A gap by homotopy, when a simple bound is too crude: 8 electrons in 7 orbitals of pyrrolidine

Pyrrolidine (C₄H₉N, SMILES C1CCNC1, with its heavy atoms numbered from the left). Bond lengths in Å: C1–C5 1.55; C1–H6, C1–H7 1.09. We keep 8 electrons in 7 localized RHF/6-31G* orbitals, and freeze the other 32. Filled in the mean field: 1 = σ(C1–C5), 2 = σ(C1–H6), 3 = σ(C1–H7), 4 = sp(N). Empty: 5 = σ*(C1–C5), 6 = σ*(C1–H7), 7 = σ*(C1–H6).
H = Σ h_pq E_pq + ½ Σ (pq|rs) (E_pq E_rs − δ_qr E_ps), where E_pq = a†_p↑ a_q↑ + a†_p↓ a_q↓. It is defined by its integrals rounded to whole millihartree, with h_pq = h_qp and (pq|rs) = (qp|rs) = (rs|pq). Only the (pq|pq) of at least 1 and the others of size 20 or more are shown.
h11 = −3465, h22 = −3258, h33 = −3277, h44 = −2371, h55 = −2572, h66 = −2437, h77 = −2419, h12 = −115, h13 = −131, h14 = 27, h15 = −271, h16 = −21, h23 = −120, h24 = −21, h25 = −52, h26 = −26, h27 = −385, h35 = −52, h36 = −374, h37 = −21, h45 = −70, h67 = 20
(11|11) = 698, (11|22) = 401, (11|33) = 402, (11|44) = 253, (11|55) = 622, (11|66) = 415, (11|77) = 413, (22|22) = 693, (22|33) = 405, (22|44) = 166, (22|55) = 406, (22|66) = 420, (22|77) = 639, (33|33) = 693, (33|44) = 176, (33|55) = 406, (33|66) = 638, (33|77) = 419, (44|44) = 714, (44|55) = 263, (44|66) = 177, (44|77) = 171, (55|55) = 609, (55|66) = 420, (55|77) = 419, (66|66) = 639, (66|77) = 434, (77|77) = 640
(12|12) = 16, (13|13) = 16, (14|14) = 3, (15|15) = 150, (16|16) = 18, (17|17) = 18, (23|23) = 16, (25|25) = 19, (26|26) = 20, (27|27) = 157, (35|35) = 19, (36|36) = 157, (37|37) = 20, (45|45) = 9, (47|47) = 1, (56|56) = 21, (57|57) = 21, (67|67) = 22
(11|25) = 30, (11|27) = 93, (11|35) = 29, (11|36) = 93, (11|45) = 28, (11|67) = −25, (22|12) = 21, (22|15) = 94, (22|17) = 25, (22|36) = 95, (22|37) = 29, (22|45) = 20, (22|56) = −24, (33|13) = 21, (33|15) = 94, (33|16) = 26, (33|26) = 29, (33|27) = 95, (33|57) = −25, (44|15) = −36, (44|27) = 20, (44|45) = −48, (44|47) = −20, (55|25) = 22, (55|27) = 98, (55|35) = 21, (55|36) = 98, (55|45) = 26, (66|15) = 102, (66|26) = 21, (66|27) = 104, (66|45) = 20, (77|15) = 103, (77|36) = 104, (77|37) = 21, (77|45) = 20
(15|27) = 41, (15|36) = 41, (27|36) = 42

The aim is a proved window on the lowest singlet level, starting from an operator below H whose levels can be written down. The exact low levels and their states were computed first, by diagonalization. No proof relies on them, but they were used to pose the problem, and help to choose where to start, which bounds to try or keep and when to stop. A ket such as |222ud00⟩ is the normalized, spin-adapted configuration with those occupations n1, n2, …, where u and d are single electrons that raise and lower the running spin by ½ (Condon–Shortley phases, creators in orbital order). Numbers are shown rounded, so 0.00 need not be exactly zero, and bounds are rounded outwards. Any number whose inputs aren't all shown comes from unrounded values, and a list of the lowest or largest may stop within a tie.

Setting up
E₁ ≤ E₂ ≤ … are the levels of H on the 490 singlet configurations of 8 electrons.
Measure energies from ⟨2222000|H|2222000⟩ = −14834. The mean field of |2222000⟩, F_pq = h_pq + Σ_r n_r [(pq|rr) − ½(pr|rq)], has F11 = −690, F22 = −653, F33 = −650, F44 = −470, F55 = 625, F66 = 668, F77 = 669, F12 = −95, F13 = −101, F14 = 58, F23 = −104, F24 = −9 and F67 = −10, with the rest at most 7 in size.
The lowest diagonal energies:
  |2222000⟩ at 0
  ⟨222ud00|H|222ud00⟩ = F55 − F44 − (44|55) + 2(45|45) = 625 + 470 − 263 + 2·9 = 850 (sp(N) → σ*(C1–C5))
  ⟨22u2d00|H|22u2d00⟩ = F55 − F33 − (33|55) + 2(35|35) = 625 + 650 − 406 + 2·19 = 907 (σ(C1–H7) → σ*(C1–C5))
  |2u22d00⟩ at 910, |22u200d⟩ at 940, |2u220d0⟩ at 941

A trial state for E₁
Let ψ be the normalized lowest state in a trial space of selected configurations, with the mean μ (an upper bound), the residual r = (H − μ)ψ and the variance σ² = |r|². Select |2222000⟩. Then μ = 0.0 and σ² = 91300. Adding a configuration f, with residual r and Δ = H_ff − μ, should lower μ by the second-order gain √(Δ²/4 + r²) − Δ/2 ≈ r²/Δ. Each addition cancels its share of σ², but brings new residuals.
Candidates to add:
  |2202020⟩ (σ(C1–H7)² → σ*(C1–H7)²): r = 157, Δ = 1730, gain 14, share 27%
  |2ud20ud⟩: r = −57, Δ = 1578, gain 2.1, share 4%
  |2022002⟩ (σ(C1–H6)² → σ*(C1–H6)²): r = 157, Δ = 1735, gain 14, share 27%
  |u2d2ud0⟩: r = −55, Δ = 1583, gain 1.9, share 3%
  |ud22u0d⟩: r = −55, Δ = 1586, gain 1.9, share 3%
  |0222200⟩ (σ(C1–C5)² → σ*(C1–C5)²): r = 150, Δ = 1749, gain 13, share 25%
Add all but |u2d2ud0⟩ and |ud22u0d⟩, the best four of these for μ. Then μ = −42.199 and σ² = 15300. If the first level is E and the second is at least β > μ, then ⟨(H − E)(H − β)⟩ ≥ 0 gives Temple's bound E ≥ μ − σ²/(β − μ), whose last term is the loss.

Dropping every square
For any occupations ν, put ρ_pp = n_p − ν_p and, for p < q, ρ_pq = E_pq + E_qp. With a and b running over these pairs, H = c + Σ u_a ρ_a + W, where W = ½ Σ (a|b) ρ_a ρ_b and u_pq = h_pq + Σ_r [ν_r (pq|rr) − ½(pr|rq)]. Any part of W with a positive definite matrix is a sum of squares and can be dropped, as in Onsager's argument.
Take ν from |2222000⟩, so that u_pq = F_pq + ½ Σ_r (ν_r − 1)(pr|rq):
  u11 = −690 + ½(698 + 16 + 16 + 3 − 150 − 18 − 18) = −416.5
  u22 = −653 + ½(16 + 693 + 16 − 19 − 20 − 157) = −388.5
  u33 = −650 + ½(16 + 16 + 693 − 19 − 157 − 20) = −385.5
  u44 = −470 + ½(3 + 714 − 9 − 1) = −116.5
  u55 = 625 + ½(150 + 19 + 19 + 9 − 609 − 21 − 21) = 398
  u66 = 668 + ½(18 + 20 + 157 − 21 − 639 − 22) = 424.5
  u77 = 669 + ½(18 + 157 + 20 + 1 − 21 − 22 − 640) = 425.5
  u45 = 0 + ½(12 + 2 + 2 − 48 − 26 − 2 − 2) = −31
  u12 = −77, u13 = −82, u14 = 53.5, u15 = −1.5, u16 = −2, u17 = −4, u23 = −84, u24 = −8.5, u25 = −1.5, u26 = −2.5, u27 = −3.5, u34 = 2, u35 = −4.5, u36 = −1.5, u37 = −1.5, u46 = −1.5, u47 = −12.5, u56 = −7.5, u57 = −6, u67 = −10
There W has the mean ½ Σ (pq|pq)⟨ρ_pq²⟩ = 150 + 18 + 18 + 19 + 20 + 157 + 19 + 157 + 20 + 9 + 1 = 588, so c = −588. The rounded matrix (a|b) is positive definite, by an exact check, once 1.5 is added to each (pq|pq) with p < q. As ρ_pq² ≤ 4, this shows that W ≥ −½·1.5·4·21 = −63. That leaves the one-electron operator 1963 + Σ u_pq E_pq. Rotating the orbitals to diagonalize u turns its diagonal into −561.5, −337.9, −302.5, −107.5, 395.8, 419.3 and 435.2. The lowest fillings in this sector:
  2222000, one singlet: 1963 − 2·561.47 − 2·337.86 − 2·302.47 − 2·107.5 = −655.6
  2221100, one singlet: −655.6 + 107.5 + 395.8 = −152.3
  2221010, one singlet: −655.6 + 107.5 + 419.3 = −128.8
  2221001, one singlet: −655.6 + 107.5 + 435.2 = −112.9
  2212100, one singlet: −655.6 + 302.5 + 395.8 = 42.7
  2212010, one singlet: −655.6 + 302.5 + 419.3 = 66.2
  2122100, one singlet: −655.6 + 337.9 + 395.8 = 78.1
So E₁ ≥ −656, E₂ ≥ −153, E₅ ≥ 42 and E₆ ≥ 66. With β = −153, which isn't above μ, there's no bound yet.

Putting the squares back gradually
Call that one-electron operator B. As V = H − B ≥ 0, every level of H(s) = B + sV rises with s. So start from a level of B that is high enough, and raise s, so that the level below rises towards it. A lower bound on that level there holds for all larger s, which leaves one level fewer to follow (Goerisch's and Plum's homotopy).
The eigenvalues θ₁ ≤ θ₂ ≤ … of H in a trial space of selected configurations (Ritz values) bound the levels from above. Their unit vectors φ_k, with the largest coefficient positive, have residuals r_k = (H − θ_k)φ_k outside that space. Lehmann's bound is Temple's for m states at once. If level m + 1 is at least β > θ_m, then levels 1 to m are at least the eigenvalues, in order, of the matrix L_kl = θ_k δ_kl − r_k·r_l/√((β − θ_k)(β − θ_l)). For every s, select the 255 configurations with at most three electrons moved from |2222000⟩. Each bound is L's top eigenvalue. At each stage, scan all the remaining s up to 1, in steps of 0.02, and take the one with the highest bound plus 15s, which favours long steps. The rows show that s, up to two others near it and the one nearest the estimate. The homotopy was run from each of B's levels 3 to 8, in each of three trial spaces. The run below was picked, among those of at most four stages that raise s at least twice, for a wide gap at a low cost.
At s = 0, θ₅ = 43 belongs to 0.69|22u2d00⟩ − 0.58|2u22d00⟩ + …, in which ⟨V⟩ = 763. So it should reach β = 66 near s = 23/763 = 0.03. From the scan:
  s = 0: θ₅ = 42.7, L55 = 42.7 − 0.000324/23.3 = 42.7, level 5 ≥ 42
  s = 0.02: θ₅ = 57.9, L55 = 57.92 − 0.0746/8.08 = 57.9, level 5 ≥ 57
  s = 0.04: θ₅ = 73.1, too far
  s = 0.06: θ₅ = 88.2, too far
Take s = 0.02, so E₅ ≥ 57.
At s = 0.02, θ₄ = −92 belongs to 0.70|222u00d⟩ − 0.67|222u0d0⟩ + …, in which ⟨V⟩ = 1065. So it should reach β = 57 near s = 0.02 + 149/1065 = 0.16. From the scan:
  s = 0.04: θ₄ = −70.3, L44 = −70.3 − 0.326/127 = −70.3, level 4 ≥ −71
  s = 0.12: θ₄ = 13.2, L44 = 13.25 − 2.77/43.75 = 13.2, level 4 ≥ 13
  s = 0.16: θ₄ = 54.3, L44 = 54.26 − 6.59/2.74 = 51.9, level 4 ≥ 51
Take s = 0.16, so E₄ ≥ 51.
At s = 0.16, θ₃ = 39 belongs to 0.68|222u0d0⟩ + 0.63|222u00d⟩ + …, in which ⟨V⟩ = 1029. So it should reach β = 51 near s = 0.16 + 12/1029 = 0.17. From the scan:
  s = 0.16: θ₃ = 39.1, L33 = 39.1 − 6.12/11.9 = 38.6, level 3 ≥ 38
  s = 0.18: θ₃ = 59.6, too far
Take s = 0.16, so E₃ ≥ 38.
At s = 0.16, θ₂ = 6 belongs to 0.93|222ud00⟩ + 0.22|222u0d0⟩ + …, in which ⟨V⟩ = 968. So it should reach β = 38 near s = 0.16 + 32/968 = 0.19. From the scan:
  s = 0.16: θ₂ = 6.4, L22 = 6.4 − 5.32/31.6 = 6.2, level 2 ≥ 6
  s = 0.18: θ₂ = 25.7, L22 = 25.72 − 6.91/12.3 = 25.2, level 2 ≥ 25
  s = 0.2: θ₂ = 44.9, too far
Take s = 0.18, so E₂ ≥ 25.

Closing the window on E₁
With β = 25, E₁ ≥ −42.199 − 15300/67.2 = −270. From here, aim for a window of at most 2 on E₁.

Improving the trial state for E₁
The largest |r| are 52 on |ud22u0d⟩, 52 on |u2d2ud0⟩ and 33 on |uu22d0d⟩. Totals above each cut:
  above 20: eight configurations, gain 5.5, share 69%
  above 10: 23 configurations, gain 7.1, share 91%
  above 5: 40 configurations, gain 7.6, share 97%
  above 3: 56 configurations, gain 7.7, share 99%
This step's goal is to bring the window on E₁ below 1.8. Of the cuts on |r| that were tried (50, 30, 20, 10, 5, 3 and 2), take the highest that meets the goal. Add all above 2, and then any whose new residuals are above it, which takes the trial space from five to 96 configurations. Then μ = −49.51 and σ² = 116. So E₁ ≥ −49.509 − 116/74.5 = −51.07.

Result
So E₁ lies in [−51.07, −49.5], a window of 1.57. Diagonalization gives E₁ = −49.550 and E₂ = 730 (computed).

A second case: 6 electrons in 5 orbitals of pyrrolidine with its C5–H14 bond stretched to 1.30 Å

Pyrrolidine (C₄H₉N, SMILES C1CCNC1, with its heavy atoms numbered from the left), with its C5–H14 bond stretched from 1.09 to 1.30 Å. Bond lengths in Å: C1–C5 1.54. We keep 6 electrons in 5 delocalized RHF/6-31G orbitals, named by their main parts, and freeze the other 34. Filled in the mean field: 1 = σ(C1–C5) + σ(C5–H14), 2 = σ(C1–C5) − σ(C5–H14) − sp(N), 3 = σ(C1–C5) − σ(C5–H14) + sp(N). Empty: 4 = σ*(C5–H14), 5 = σ*(C1–C5).
Now H has these integrals:
h11 = −2702, h22 = −2400, h33 = −2181, h44 = −1859, h55 = −1739, h12 = 7, h13 = −7, h14 = −160, h15 = 212, h23 = −48, h24 = 189, h25 = 73, h34 = 89, h35 = 56, h45 = 4
(11|11) = 616, (11|22) = 400, (11|33) = 315, (11|44) = 450, (11|55) = 572, (22|22) = 449, (22|33) = 396, (22|44) = 474, (22|55) = 376, (33|33) = 518, (33|44) = 329, (33|55) = 311, (44|44) = 599, (44|55) = 407, (55|55) = 603
(12|12) = 60, (13|13) = 41, (14|14) = 48, (15|15) = 115, (23|23) = 135, (24|24) = 102, (25|25) = 33, (34|34) = 37, (35|35) = 29, (45|45) = 24
(11|12) = 27, (11|13) = 63, (11|14) = 55, (11|15) = −39, (11|23) = 86, (11|24) = −73, (11|25) = −2, (11|34) = −27, (11|35) = 23, (11|45) = −33, (22|12) = −38, (22|13) = −28, (22|14) = 20, (22|15) = −55, (22|23) = 31, (22|24) = −14, (22|25) = −25, (22|34) = −3, (22|35) = −25, (22|45) = 16, (33|12) = 10, (33|13) = −34, (33|14) = 14, (33|15) = −21, (33|23) = −117, (33|24) = −6, (33|25) = 2, (33|34) = −27, (33|35) = −42, (33|45) = 11, (44|12) = −77, (44|13) = −32, (44|14) = 30, (44|15) = −87, (44|23) = 116, (44|24) = 1, (44|25) = −32, (44|34) = 24, (44|35) = −16, (44|45) = 11, (55|12) = 54, (55|13) = 74, (55|14) = 39, (55|15) = −11, (55|23) = 68, (55|24) = −92, (55|25) = −10, (55|34) = −42, (55|35) = 24, (55|45) = −19
(12|13) = 38, (12|14) = −9, (12|15) = 24, (12|23) = −34, (12|24) = −25, (12|25) = 2, (12|34) = −22, (12|35) = 6, (12|45) = −1, (13|14) = −1, (13|15) = 22, (13|23) = 16, (13|24) = −23, (13|25) = 5, (13|34) = −12, (13|35) = 19, (13|45) = −10, (14|15) = −35, (14|23) = −1, (14|24) = −49, (14|25) = −5, (14|34) = −26, (14|35) = −8, (14|45) = −15, (15|23) = −11, (15|24) = 24, (15|25) = 41, (15|34) = 5, (15|35) = 42, (15|45) = −8, (23|24) = 4, (23|25) = −13, (23|34) = 26, (23|35) = 26, (23|45) = −2, (24|25) = 21, (24|34) = 56, (24|35) = 8, (25|34) = 8, (25|35) = 21, (25|45) = −19, (34|35) = 7, (35|45) = −14

The aim is a proved window on the lowest singlet level, starting from an operator below H whose levels can be written down. Again the exact levels and states were used to pose the problem, and help to choose where to start, which bounds to try or keep and when to stop.

Setting up
E₁ ≤ E₂ ≤ … are the levels of H on the 50 singlet configurations of 6 electrons.
Measure energies from ⟨22200|H|22200⟩ = 2h11 + 2h22 + 2h33 + (11|11) + (22|22) + (33|33) + 4(11|22) + 4(11|33) + 4(22|33) − 2(12|12) − 2(13|13) − 2(23|23) = −2·2702 − 2·2400 − 2·2181 + 616 + 449 + 518 + 4·400 + 4·315 + 4·396 − 2·60 − 2·41 − 2·135 = −9011. The mean field of |22200⟩ has F11 = −757, F22 = −554, F33 = −417, F44 = 460 and F55 = 602, with the rest at most 2 in size.
The lowest diagonal energies:
  |22200⟩ at 0
  ⟨22ud0|H|22ud0⟩ = F44 − F33 − (33|44) + 2(34|34) = 460 + 417 − 329 + 2·37 = 622
  ⟨2u2d0|H|2u2d0⟩ = F44 − F22 − (22|44) + 2(24|24) = 460 + 554 − 474 + 2·102 = 744
  |22u0d⟩ at 766, |2u20d⟩ at 846

A trial state for E₁
Select |22200⟩. Then μ = 0.0 and σ² = 56500.
Candidates to add:
  |2ud20⟩: r = −79, Δ = 1554, gain 4.0, share 11%
  |20220⟩: r = 102, Δ = 1384, gain 7.5, share 18%
  |u2d02⟩: r = −59.4, Δ = 1715, gain 2.1, share 6%
  |ud220⟩: r = 69, Δ = 1592, gain 3.0, share 8%
  |uu2dd⟩: r = 50, Δ = 1671, gain 1.5, share 4%
  |ud202⟩: r = −58, Δ = 1830, gain 1.8, share 6%
  |02202⟩: r = 115, Δ = 1879, gain 7.0, share 23%
Add all but |uu2dd⟩ and |ud202⟩, the best five of these for μ. Then μ = −25.85 and σ² = 19600.

Dropping every square
Take ν from |22200⟩, so that u_pq = F_pq + ½ Σ_r (ν_r − 1)(pr|rq):
  u11 = −757 + ½(616 + 60 + 41 − 48 − 115) = −480
  u22 = −554 + ½(60 + 449 + 135 − 102 − 33) = −299.5
  u33 = −417 + ½(41 + 135 + 518 − 37 − 29) = −103
  u44 = 460 + ½(48 + 102 + 37 − 599 − 24) = 242
  u55 = 602 + ½(115 + 33 + 29 − 24 − 603) = 377
  u23 = 0 + ½(38 + 31 − 117 − 56 − 21) = −62.5
  u35 = 1 + ½(22 − 13 − 42 − 24) = −27.5
  u12 = 6.5, u13 = −10.5, u14 = −2, u15 = 4, u24 = 10.5, u25 = 15.5, u34 = −18, u45 = −0.5
There W has the mean ½ Σ (pq|pq)⟨ρ_pq²⟩ = 48 + 115 + 102 + 33 + 37 + 29 = 364, so c = −364. The rounded matrix (a|b) is positive definite, by an exact check, once 1 is added to each (pq|pq) with p < q. As ρ_pq² ≤ 4, this shows that W ≥ −½·1·4·10 = −20. That leaves the one-electron operator 1381 + Σ u_pq E_pq. Rotating the orbitals to diagonalize u turns its diagonal into −480.4, −317.7, −87.7, 243.3 and 379.1. The lowest fillings in this sector:
  22200, one singlet: 1381 − 2·480.45 − 2·317.75 − 2·87.7 = −390.8
  22110, one singlet: −390.8 + 87.7 + 243.3 = −59.8
  22101, one singlet: −390.8 + 87.7 + 379.1 = 76.0
  21210, one singlet: −390.8 + 317.7 + 243.3 = 170.2
  22020, one singlet: −390.8 + 2·87.7 + 2·243.3 = 271.2
  21201, one singlet: −390.8 + 317.7 + 379.1 = 306.0
So E₁ ≥ −391, E₂ ≥ −60, E₄ ≥ 170 and E₅ ≥ 271. With β = −60, which isn't above μ, there's no bound yet.

Putting the squares back gradually
For every s, select the 44 configurations with at most three electrons moved from |22200⟩. The homotopy was run from each of B's levels 3 to 8, in each of two trial spaces. The run below was picked, among those of at most four stages that raise s at least twice, for a wide gap at a low cost. A run with more stages reached β = 338 (computed).
At s = 0, θ₄ = 170 belongs to 0.95|2u2d0⟩ + 0.28|22ud0⟩ + …, in which ⟨V⟩ = 571. So it should reach β = 271 near s = 101/571 = 0.18. From the scan:
  s = 0.14: θ₄ = 248.9, L44 = 248.9 − 1.95/22.1 = 248.8, level 4 ≥ 248
  s = 0.16: θ₄ = 260.0, L44 = 260.0 − 2.44/11.0 = 259.8, level 4 ≥ 259
  s = 0.18: θ₄ = 271.1, too far
Take s = 0.16, so E₄ ≥ 259.
At s = 0.16, θ₃ = 191 belongs to 0.97|22u0d⟩ − 0.24|2u20d⟩ + …, in which ⟨V⟩ = 698. So it should reach β = 259 near s = 0.16 + 68/698 = 0.26. From the scan:
  s = 0.18: θ₃ = 205.0, L33 = 205.021 − 1.41/54.0 = 204.995, level 3 ≥ 204
  s = 0.24: θ₃ = 246.3, L33 = 246.3 − 1.23/12.7 = 246.2, level 3 ≥ 246
  s = 0.26: θ₃ = 259.8, too far
  s = 0.28: θ₃ = 273.4, too far
Take s = 0.24, so E₃ ≥ 246.
At s = 0.24, θ₂ = 108 belongs to 0.97|22ud0⟩ − 0.23|2u2d0⟩ + …, in which ⟨V⟩ = 676. So it should reach β = 246 near s = 0.24 + 138/676 = 0.44. From the scan:
  s = 0.42: θ₂ = 227.2, L22 = 227.22 − 4.83/18.8 = 226.96, level 2 ≥ 226
  s = 0.44: θ₂ = 240.3, L22 = 240.275 − 6.30/5.725 = 239.2, level 2 ≥ 239
  s = 0.48: θ₂ = 266.3, too far
Take s = 0.44, so E₂ ≥ 239.

Closing the window on E₁
With β = 239, E₁ ≥ −25.85 − 19600/265 = −100. From here, aim for a window of at most 5 on E₁.

Improving the trial state for E₁
The largest |r| are 62 on |ud202⟩, 51 on |22020⟩ and 49 on |022ud⟩. Totals above each cut:
  above 30: seven configurations, gain 8.8, share 80%
  above 20: 10 configurations, gain 10, share 92%
  above 10: 15 configurations, gain 11, share 99%
  above 3: 22 configurations, gain 11, share 99.8%
This step's goal is to bring the window on E₁ below 4.6. Of the cuts on |r| that were tried (50, 30, 20 and 10), take the highest that meets the goal. Add all above 20, and then any whose new residuals are above it, which takes the trial space from six to 18 configurations. Then μ = −36.8 and σ² = 1100. So E₁ ≥ −36.77 − 1100/276 = −40.8.

Result
So E₁ lies in [−40.8, −36.7], a window of 4.1. Diagonalization gives E₁ = −37.44 and E₂ = 587 (computed).